A strict-correlation bound on the ground state of four electrons hopping on 10 sites of a square lattice

A finite lattice model has four spin-polarized electrons, at most one per site. The sites are A (1,0), B (0,1), C (1,1), D (2,1), E (1,2), F (2,2), G (1,3), H (0,4), J (1,4), K (2,4):

    A
  B C D
    E F
    G
  H J K

The Coulomb pair energy 36/r is rounded to w = 36, 25, 18, 16, 13, 12, 11, 10, 9, 9 at squared distances r² = 1, 2, 4, 5, 8, 9, 10, 13, 16, 17. A trap 4r² around E gives the rounded site energies v = A 16, B 8, C 4, D 8, E 0, F 4, G 4, H 20, J 16, K 20. With n_i counting the particles on site i, the Hamiltonian is Ĥ = T + Σ v_i n_i + W, where W is the total repulsion and T hops with amplitude −t = −5 along the bonds AC, BC, CD, CE, DF, EF, EG, GJ, HJ, JK. E₀ is its lowest eigenvalue.

Bounds are rounded outwards (lower ones down, upper ones up). Gaps come from the printed numbers.

The pair energies are
   B  C  D  E  F  G  H  J  K
A 25 36 25 18 16 12  9  9  9
B    36 18 25 16 16 12 11 10
C       36 36 25 18 11 12 11
D          25 36 16 10 11 12
E             36 36 16 18 16
F                25 13 16 18
G                   25 36 25
H                      36 18
J                         36

Upper bounds. Without hopping, the best configuration (list of occupied sites) is BDHK, with repulsion 18 + 12 + 10 + 10 + 12 + 18 = 80 and site energy 56, so E₀ ≤ 136. A trial vector from diagonalizing 210 states gives E₀ ≤ 121.79, with ⟨n⟩ = A 0.05, B 0.88, C 0.13, D 0.77, E 0.41, F 0.22, G 0.53, H 0.36, J 0.41, K 0.24. Gaps are relative to the 14.21 that hopping gains.

Lower bounds. For any potential u, Ĥ = (T + Σ (v_i + u_i) n_i) + (W − Σ u_i n_i). The first part describes free fermions, and is at least the sum of its lowest filled levels, which are rounded down here. The second is classical, and is at least its minimum over the 210 configurations.
1. Take u = 0. The filled levels sum to −8.46 − 0.51 + 1.95 + 5.99 = −1.03. The classical minimum is 80, at BDHK. So E₀ ≥ 78.97 (gap 301%).
2. Take u = −v, which leaves bare hopping. The filled levels sum to −12.06 − 8.75 − 4.65 − 2.56 = −28.02. The classical minimum is 80 + 56 = 136, at BDHK. So E₀ ≥ 107.98 (gap 97%).
3. Take the mean field of the trial occupations, Σ_{j≠i} w_ij ⟨n_j⟩, rounded and shifted: u = (19, 0, 50, 6, 38, 36, 26, 9, 19, 12). The filled levels sum to 7.38 + 12.45 + 23.04 + 27.87 = 70.74. The classical minimum is 96 − 107 = −11, at CFHK. So E₀ ≥ 59.74 (gap 437%).
4. Maximize over u, which is Kohn–Sham theory with the strictly correlated functional, and round: u = (5.27, 9.77, 24.29, 11.25, 25.75, 16.73, 21, 0, 6.25, 0). The filled levels sum to 11.08 + 12.98 + 16.11 + 19.99 = 60.16. The classical minimum is 93 − 38.02 = 54.98, at ABFJ (tied with AEHK, BDEJ, BDGH, BDGK, CFGH and CFHK). So E₀ ≥ 115.14 (gap 47%).

Before u is rounded, mixtures of the free ground states and of the classical minima share one density, A 0.19, B 0.73, C 0.25, D 0.56, E 0.31, F 0.41, G 0.28, H 0.42, J 0.45, K 0.41 (uncertified; rounding makes them total 4.01). The gap of 6.65 has two sources: the trial vector lies 1.96 above step 4's sum of levels and 4.69 above its classical minimum. Eight of the vector's likeliest configurations are
configuration | repulsion W | Σu | W − Σu above its minimum | probability
BDEJ | 18 + 25 + 11 + 25 + 11 + 18 = 108 | 53.02 | 0 | 0.156
BDGH | 18 + 16 + 12 + 16 + 10 + 25 = 97 | 42.02 | 0 | 0.132
BDGJ | 18 + 16 + 11 + 16 + 11 + 36 = 108 | 48.27 | 4.75 | 0.099
BDGK | 18 + 16 + 10 + 16 + 12 + 25 = 97 | 42.02 | 0 | 0.099
BDEH | 18 + 25 + 12 + 25 + 10 + 16 = 106 | 46.77 | 4.25 | 0.079
BDEK | 18 + 25 + 10 + 25 + 12 + 16 = 106 | 46.77 | 4.25 | 0.064
BFGH | 16 + 16 + 12 + 25 + 13 + 25 = 107 | 47.5 | 4.52 | 0.040
BDFJ | 18 + 16 + 11 + 36 + 11 + 16 = 108 | 44 | 9.02 | 0.023

Changing the hopping, with u optimized anew and each gap relative to that hopping's gain:
t | E₀ ≥, with u = 0 | E₀ ≥, best u | E₀ ≤ | gap
1 | 91.1 | 133.43 | 135.39 | 321%
2 | 89.0 | 129.46 | 133.50 | 162%
5 | 78.9 | 115.14 | 121.79 | 47%
8 | 65.2 | 99.45 | 107.37 | 28%
20 | 0.5 | 33.96 | 43.06 | 9.8%
80 | −334.5 | −301.08 | −291.38 | 2.3%